Rabi model with a Kerr term: lowest level of a sector

A doublet (σz = ±1, σ₊ = σ₋† = |↑⟩⟨↓|) couples to an untruncated oscillator a. In units of a's quantum,
H = a†a + 0.1σz + 0.1a†²a² + 0.6(a + a†)(σ₊ + σ₋).
Enclose the lowest energy E among the states that H connects to |0,↓⟩ (no quanta).

Bounds are rounded outwards (lower ones down, upper ones up). Gaps, misses and percentage errors come from the printed numbers.

aσ₊ annihilates |0,↓⟩, and a†σ₊ and a†σ₋ alternately generate |0,↓⟩, |1,↑⟩, |2,↓⟩, |3,↑⟩, |4,↓⟩, …. In this chain d(n) = ⟨n|H|n⟩ and β(n) = ⟨n−1|H|n⟩², counting sites from 0.
|2j,↓⟩: d(2j) = 2j − 0.1 + 0.1(2j)(2j−1) = 0.4j² + 1.8j − 0.1, β(2j) = 0.36(2j).
|2j+1,↑⟩: d(2j+1) = (2j+1) + 0.1 + 0.1(2j+1)(2j) = 0.4j² + 2.2j + 1.1, β(2j+1) = 0.36(2j+1).
Thus d = −0.1, 1.1, 2.1, 3.7, 5.1, 7.1, 8.9, 11.3, … and β = 0, 0.36, 0.72, 1.08, 1.44, 1.8, 2.16, 2.52, ….

For any weight q > 0, a link can lower the energy by at most qψ(n)² + (β/q)ψ(n−1)², by a completed square. So H ≥ diag R, with R(n) = d(n) − q(n) − β(n+1)/q(n+1) and q(0) = 0. The weights q(2j) = 2j and q(2j+1) = 2j+1 give
R(2j) = 0.4j² + 1.8j − 0.1 − 2j − 0.36 = 0.4j² − 0.2j − 0.46,
R(2j+1) = 0.4j² + 2.2j + 1.1 − (2j+1) − 0.36 = 0.4j² + 0.2j − 0.26.
So R = −0.46, −0.26, −0.26, 0.34, 0.74, … and E ≥ R(0) = −0.46.

Now keep sites 0 to 4 exact. For the tail, q(2j) = 1.25(2j) and q(2j+1) = 1.25(2j+1) give
R(2j) = 0.4j² + 1.8j − 0.1 − 1.25(2j) − 0.288 = 0.4j² − 0.7j − 0.388,
R(2j+1) = 0.4j² + 2.2j + 1.1 − 1.25(2j+1) − 0.288 = 0.4j² − 0.3j − 0.438.
Beyond site 4, R(n) ≥ R(5) = 0.562 ≥ x = −0.406, so there the pivots of H − x, eliminated inwards by p(n) = d(n) − x − β(n+1)/p(n+1), are at least q(n). From q(5) = 6.25, rounding down:
p(4): 5.506 − 1.8/6.25 → 5.218
p(3): 4.106 − 1.44/5.218 → 3.83
p(2): 2.506 − 1.08/3.83 → 2.224
p(1): 1.506 − 0.72/2.224 → 1.182
p(0): 0.306 − 0.36/1.182 → 0.001
All are positive, so E ≥ −0.406. The state ψ = (20, −10, 4, −1) has Σψ² = 517 and Σdψ² = −40 + 110 + 33.6 + 3.7 = 107.3, and the links subtract 2(200√0.36 + 40√0.72 + 4√1.08) ≥ 316.19, so ⟨H⟩ ≤ (107.3 − 316.19)/517 ≤ −0.404.

The coupling lowers the level by S = d(0) − E ≈ 0.305. Each row is a separate certificate, whose pivots keep more digits than the worked ones.
last site kept | lower (pivots) | upper (chain cut there) | gap/S | time
1 | −0.69 (tail) | −0.34 | 1.1 | 3 ms
2 | −0.4051 | −0.3976 | 0.025 | 4 ms
3 | −0.40488 | −0.40430 | 0.0019 | 3 ms
4 | −0.404846 | −0.404814 | 1.0e-4 | 4 ms
5 | −0.4048413 | −0.4048401 | 3.9e-6 | 4 ms
6 | −0.404841023 | −0.404840993 | 9.8e-8 | 3 ms
(tail): set by the least R further out.

The bound −0.46 misses by 18% of S, of which 86% is ⟨R⟩ − R(0) and 14% the dropped squares. Uncertified, ⟨a†a⟩ ≈ 0.264 and ⟨σz⟩ ≈ −0.598.

Second-order perturbation theory about site 0 gives −0.1 − 0.36/1.2 ≈ −0.40000, which is too high by 1.6% of S. Fourth order adds (0.36/1.2²)(0.36/1.2 − 0.72/2.2) ≈ −0.00682, and the sum, −0.40682, is too low by 0.65% of S. Without the odd links (rotating-wave approximation) the lowest level is the unpaired |0,↓⟩, at −0.1, which is too high by 100% of S.

With the couplings scaled by λ, new round weights, and the miss and S taken from each row's upper bound:
λ | bound from the least R | E | its miss/S
0.25 | −0.12250 | [−0.11878, −0.11877] | 20%
0.5 | −0.1900 | [−0.1754, −0.1753] | 20%
1.5 | −0.910 | [−0.790, −0.789] | 18%
2 | −1.452 | [−1.319, −1.318] | 11%
3 | −2.892 | [−2.727, −2.726] | 6.3%